Ising model on the square lattice, with J₁, J₂, J₃, J₆ and h

The infinite square lattice consists of the integer points (x, y), with metric R² = x² + y². Each site has a spin σ = ±1, and H = Σ J σᵢσⱼ − Σ h σᵢ, counting each pair once, with couplings labelled by symmetry class.

class | R² | example | pairs per site
1 | 1 | (0,0) to (1,0) | 2
2 | 2 | (0,0) to (1,1) | 2
3 | 4 | (0,0) to (2,0) | 2
6 | 9 | (0,0) to (3,0) | 2

Bound the ground-state energy per site, E₀, for (J₁, J₂, J₃, J₆, h) = (5, −1, 1, 1, 25), (20, 15, −3, 4, 56), (6, 2, 3, 3, 36), (−4, 3, 2, 1, 9) and (−10, 5, 1, 4, 12).

With spatial averages M = ⟨σ⟩ and C = ⟨σᵢσⱼ⟩, the energy per site is E = 2J₁C₁ + 2J₂C₂ + 2J₃C₃ + 2J₆C₆ − hM. An inequality that holds in every state of a small cluster can be averaged over all the cluster's symmetry images. That makes it a linear constraint on these moments in any configuration, periodic or not. Below, a, b, c, … are the values on a cluster's sites, in order, and brackets give the classes of their pairs. Each step adds a constraint that the last optimum violates, and minimizes E again. The steps were picked from a wider search, with the final certificate known.

For (5, −1, 1, 1, 25), E = −25M + 10C₁ − 2C₂ + 2C₃ + 2C₆. Term by term, E ≥ −41 at the moments (M, C₁, C₂, C₃, C₆) = (1, −1, 1, −1, −1).
On the pair a (0,0), b (1,0) [in class 1], L₁ = ⟨(1−a)(1−b)⟩ = 1 − 2M + C₁ ≥ 0. It was −2 at the last optimum; now linear programming gives E ≥ −21 at (1, 1, 1, −1, −1).
On (0,0), (3,0) [in class 6], L₂ = ⟨(1−a)(1−b)⟩ = 1 − 2M + C₆ ≥ 0. It was −2; now E ≥ −17 at (1, 1, 1, −1, 1).
On (0,0), (2,0) [in class 3], L₃ = ⟨(1−a)(1−b)⟩ = 1 − 2M + C₃ ≥ 0. It was −2; now E ≥ −16 at (0, −1, 1, −1, −1).
On the right triangle a (0,0), b (2,0), c (1,1) [ac, bc in class 2; ab in 3], ⟨(a+b−c)²⟩ = 3 − 4C₂ + 2C₃ ≥ 1, as the sum is odd, so L₄ = 1 − 2C₂ + C₃ ≥ 0. It was −2; now E ≥ −14 at (0, −1, 0, −1, −1).
On (0,0), (1,0), (2,0) [ab, bc in 1; ac in 3], (a+b+c)² ≥ 1 gives L₅ = 1 + 2C₁ + C₃ ≥ 0. It was −2; now E ≥ −41/3 at (1/3, −1/3, 1/3, −1/3, −1/3).
On the straight row a (−1,0), b (0,0), c (1,0), d (2,0) [ab, bc, cd in 1; ac, bd in 3; ad in 6], ⟨(a+b+c+d−1)²⟩ = 5 − 8M + 6C₁ + 4C₃ + 2C₆ ≥ 1, so L₆ = 2 − 4M + 3C₁ + 2C₃ + C₆ ≥ 0. It was −4/3; now E ≥ −27/2 at (1/2, 0, 1/2, 0, 0).
The certificate is E + 27/2 = (77/8)L₁ + (15/8)L₂ + (3/4)L₃ + L₄ + (1/8)L₆, in which no term is negative. From above, a search of periodic cells suggests σ = −1 only where x − y ≡ 0 mod 4 (4-site cell). Per cell 4 of 8, 2 of 8, 4 of 8 and 4 of 8 pairs are antiparallel, which matches the optimum, so E₀ = −27/2.
Relative to the ordering energy (a uniformly random configuration’s energy minus this one’s), 27/2, the gap went 204%, 56%, 26%, 19%, 3.7%, 1.2%, 0, and dropping one constraint reopens it to 95% (L₁), 26% (L₂), 11% (L₃), 7.4% (L₄) or 1.2% (L₆). For general couplings the multipliers are (4J₁ − 6J₂ − 12J₃ − 12J₆ + 3h)/8 on L₁, (12J₆ + h − 4J₁ − 2J₂ − 4J₃)/8 on L₂, (2J₂ + 4J₃ + h − 4J₁ − 4J₆)/4 on L₃, −J₂ on L₄ and (4J₁ + 2J₂ + 4J₃ + 4J₆ − h)/8 on L₆. Varying h alone, the proof holds for 22 ≤ h ≤ 26. Below 22 the structure is beaten by σ = −1 only where x + y ≡ 0 mod 2 (2-site √2×√2 cell), with moments (0, −1, 1, 1, −1). Above 26 it is beaten by σ = +1 everywhere, with moments (1, 1, 1, 1, 1).

For (20, 15, −3, 4, 56), E = −56M + 40C₁ + 30C₂ − 6C₃ + 8C₆. With L₁ to L₆, E ≥ −84 at (0, −1, −1, 1, −1).
On (0,0), (1,0), (0,1) [ab, ac in 1; bc in 2], (a+b+c)² ≥ 1 gives L₇ = 1 + 2C₁ + C₂ ≥ 0. It was −2; now E ≥ −64 at (1/2, 0, −1, 1, 0).
On (0,0), (1,1) [in class 2], L₈ = ⟨(1−a)(1−b)⟩ = 1 − 2M + C₂ ≥ 0. It was −1; now E ≥ −152/3 at (1/3, −1/3, −1/3, 1, −1/3).
On the square a (0,0), b (1,0), c (0,1), d (1,1) [ab, ac, bd, cd in 1; ad, bc in 2], ⟨(a+b+c+d−1)²⟩ = 5 − 8M + 8C₁ + 4C₂ ≥ 1, so L₉ = 1 − 2M + 2C₁ + C₂ ≥ 0. It was −2/3; now E ≥ −44 at (0, 0, −1, 1, −1).
On (0,0), (1,0), (3,0) [ab in 1; bc in 3; ac in 6], (a−b+c)² ≥ 1 gives L₁₀ = 1 − C₁ − C₃ + C₆ ≥ 0. It was −1; now E ≥ −38 at (0, 0, −1, 0, −1).
On the square a (0,−1), b (−1,0), c (1,0), d (0,1) [ab, ac, bd, cd in 2; ad, bc in 3], ⟨(a+b+c+d−1)²⟩ = 5 − 8M + 8C₂ + 4C₃ ≥ 1, so L₁₁ = 1 − 2M + 2C₂ + C₃ ≥ 0. It was −1; now E ≥ −36 at (1/4, 0, −1/2, 1/2, −1/2).
The certificate is E + 36 = 2L₈ + 24L₉ + 8L₁₀ + 2L₁₁. Take σ = −1 only where y ≡ 0 mod 2 (2-site cell). Per cell 2 of 4, 4 of 4, 0 of 4 and 2 of 4 pairs are antiparallel, and the moments are (0, 0, −1, 1, 0), so E₀ = −36.
Relative to the ordering energy, 36, the gap went 133%, 78%, 41%, 22%, 5.6%, 0, and dropping one constraint reopens it to 3.7% (L₈), 41% (L₉), 22% (L₁₀) or 5.6% (L₁₁). The simpler choice of σ = +1 everywhere has moments (1, 1, 1, 1, 1), so the certificate's nonzero terms are L₉ = 2 and L₁₁ = 2, and it lies 24·2 + 2·2 = 52 above the lower bound.

For (6, 2, 3, 3, 36), E = −36M + 12C₁ + 4C₂ + 6C₃ + 6C₆. With L₁ to L₁₁, E ≥ −18 at (1/2, 0, 0, 0, 0).
On the centred square a (0,−1), b (−1,0), c (0,0), d (1,0), e (0,1) [ac, bc, cd, ce in 1; ab, ad, be, de in 2; ae, bd in 3], ⟨(a+b+c+d+e−2)²⟩ = 9 − 20M + 8C₁ + 8C₂ + 4C₃ ≥ 1, so L₁₂ = 2 − 5M + 2C₁ + 2C₂ + C₃ ≥ 0. It was −1/2; now E ≥ −17 at (1/2, 0, 1/4, 0, 0).
The certificate is E + 17 = (17/4)L₁ + (19/4)L₂ + (3/2)L₃ + (5/4)L₆ + 2L₁₂. Take σ = −1 only at (0,0), (2,1), (1,2), (3,3), with periods (4,0), (0,4) (16-site 4×4 cell). Per cell 16 of 32, 12 of 32, 16 of 32 and 16 of 32 pairs are antiparallel, which matches the optimum, so E₀ = −17.
Relative to the ordering energy, 17, the gap went 5.9%, 0, and dropping one constraint reopens it to 18% (L₁), 22% (L₂), 3.5% (L₃), 9.8% (L₆) or 5.9% (L₁₂). As C₂ = 1/4 − (13/16)L₁ + (1/16)L₂ − (3/8)L₃ − (1/16)L₆ + (1/2)L₁₂, any configuration within ε of E₀ has 1/4 − (1/4)ε ≤ C₂ ≤ 1/4 + (1/4)ε.

For (−4, 3, 2, 1, 9), E = −9M − 8C₁ + 6C₂ + 4C₃ + 2C₆. With L₁ to L₁₂, E ≥ −14 at (0, 1, 0, −1, −1).
On the sites of L₅, (a−b+c)² ≥ 1 gives L₁₃ = 1 − 2C₁ + C₃ ≥ 0. It was −2; now E ≥ −46/5 at (2/5, 3/5, −1/5, 1/5, −1/5).
On the sites of L₇, (b+c−a)² ≥ 1 gives L₁₄ = 1 − 2C₁ + C₂ ≥ 0. It was −2/5; now E ≥ −17/2 at (1/2, 1/2, 0, 0, 0).
On a (−1,0), b (0,0), c (1,0), d (0,1) [ab, bc, bd in 1; ad, cd in 2; ac in 3], ⟨(a−b+c+d−1)²⟩ = 5 − 4M − 6C₁ + 4C₂ + 2C₃ ≥ 1, so L₁₅ = 2 − 2M − 3C₁ + 2C₂ + C₃ ≥ 0. It was −1/2; now E ≥ −8 at (0, 1/3, −1/3, −1/3, −1).
On a (0,−1), b (−1,0), c (0,0), d (1,0), e (2,0), f (0,1), g (1,1), add these lines, whose means follow the arrows:
  c + g − (d + e) − 2(a + b + f) → −6M
  −(ac + bc + cd + cf + dg + fg) → −6C₁
  2(ab + bf) + ad + cg + df → 7C₂
  2af + bd → 3C₃
  be → C₆
  ae + ef − (ag + bg) → 0, in a further class 4, with R² = 5
Over 2⁷ states the least sum is −5, so L₁₆ = 5 − 6M − 6C₁ + 7C₂ + 3C₃ + C₆ ≥ 0. It was −4/3; now E ≥ −97/13 at (5/13, 5/13, 1/13, −3/13, −3/13).
The certificate is E + 97/13 = (18/13)L₂ + (11/26)L₃ + (23/26)L₁₃ + (11/13)L₁₅ + (8/13)L₁₆. Take σ = −1 only where 3x + 2y ≡ 0, 1, 3, 11 mod 13 (13-site √13×√13 cell). Per cell 8 of 26, 12 of 26, 16 of 26 and 16 of 26 pairs are antiparallel, which matches the optimum, so E₀ = −97/13.
Relative to the ordering energy, 97/13, the gap went 88%, 23%, 14%, 7.2%, 0, and dropping one constraint reopens it to 9.9% (L₂), 1.3% (L₃), 7.2% (L₁₃), 4.5% (L₁₅) or 7.2% (L₁₆). For general couplings the multipliers are (18J₆ + 2h − 4J₁ − 6J₂ − 8J₃)/13 on L₂, (12J₁ − 8J₂ + 24J₃ − 28J₆ + 7h)/26 on L₃, (36J₃ + 36J₆ − 8J₁ − 12J₂ − 9h)/26 on L₁₃, (7h − 14J₁ − 8J₂ − 28J₃ − 28J₆)/13 on L₁₅ and (4J₁ + 6J₂ + 8J₃ + 8J₆ − 2h)/13 on L₁₆. Varying h alone, the proof holds for 52/7 ≤ h ≤ 104/9.

For (−10, 5, 1, 4, 12), E = −12M − 20C₁ + 10C₂ + 2C₃ + 8C₆. With L₁ to L₁₆, E ≥ −17 at (1/4, 1/2, 0, 0, −1/2).
On the sites of L₁₂, ⟨(a+b−2c+d+e−1)²⟩ = 9 − 4M − 16C₁ + 8C₂ + 4C₃ ≥ 1, so L₁₇ = 2 − M − 4C₁ + 2C₂ + C₃ ≥ 0. It was −1/4; now E ≥ −84/5 at (1/25, 9/25, −3/25, −7/25, −23/25).
On the sites of L₁₂, ⟨(a+b−c+d+e)²⟩ = 5 − 8C₁ + 8C₂ + 4C₃ ≥ 1, so L₁₈ = 1 − 2C₁ + 2C₂ + C₃ ≥ 0. It was −6/25; now E ≥ −114/7 at (1/7, 3/7, 0, −1/7, −5/7).
On a cluster of 10 sites, optimized weights (not listed), checked on all 2¹⁰ states, give L₁₉ = 5 − 11C₁ + 6C₂ + C₃ + C₆ ≥ 0. It was −4/7; now E ≥ −46/3 at (1/3, 5/9, 2/9, 1/9, −1/3).
The certificate is E + 46/3 = 6L₂ + (1/3)L₁₀ + (2/3)L₁₃ + (5/3)L₁₉. Take σ = −1 only where 4x + 3y ≡ 0, 1, 2, 4, 5, 8, 18, 21, 22 mod 24 (24-site cell). Per cell 12 of 48, 20 of 48, 24 of 48 and 36 of 48 pairs are antiparallel, and the moments are (1/4, 1/2, 1/6, 0, −1/2), so E₀ = −46/3.
Relative to the ordering energy, 46/3, the gap went 11%, 9.6%, 6.2%, 0, and dropping one constraint reopens it to 17% (L₂), 4.3% (L₁₀), 1.7% (L₁₃) or 6.2% (L₁₉). The simpler choice of σ = −1 only at (0,−1), (−1,0), (0,0), (−1,1), (0,1), (2,2), with periods (3,3), (3,−3) (18-site 3√2×3√2 cell) has moments (1/3, 4/9, 1/9, −1/9, −1/3), so the certificate's nonzero terms are L₁₀ = 1/3 and L₁₉ = 1/3, and it lies (1/3)·(1/3) + (5/3)·(1/3) = 2/3 above the lower bound.

The searches whose results were kept took 0.4 s, with candidate clusters and inequalities already listed.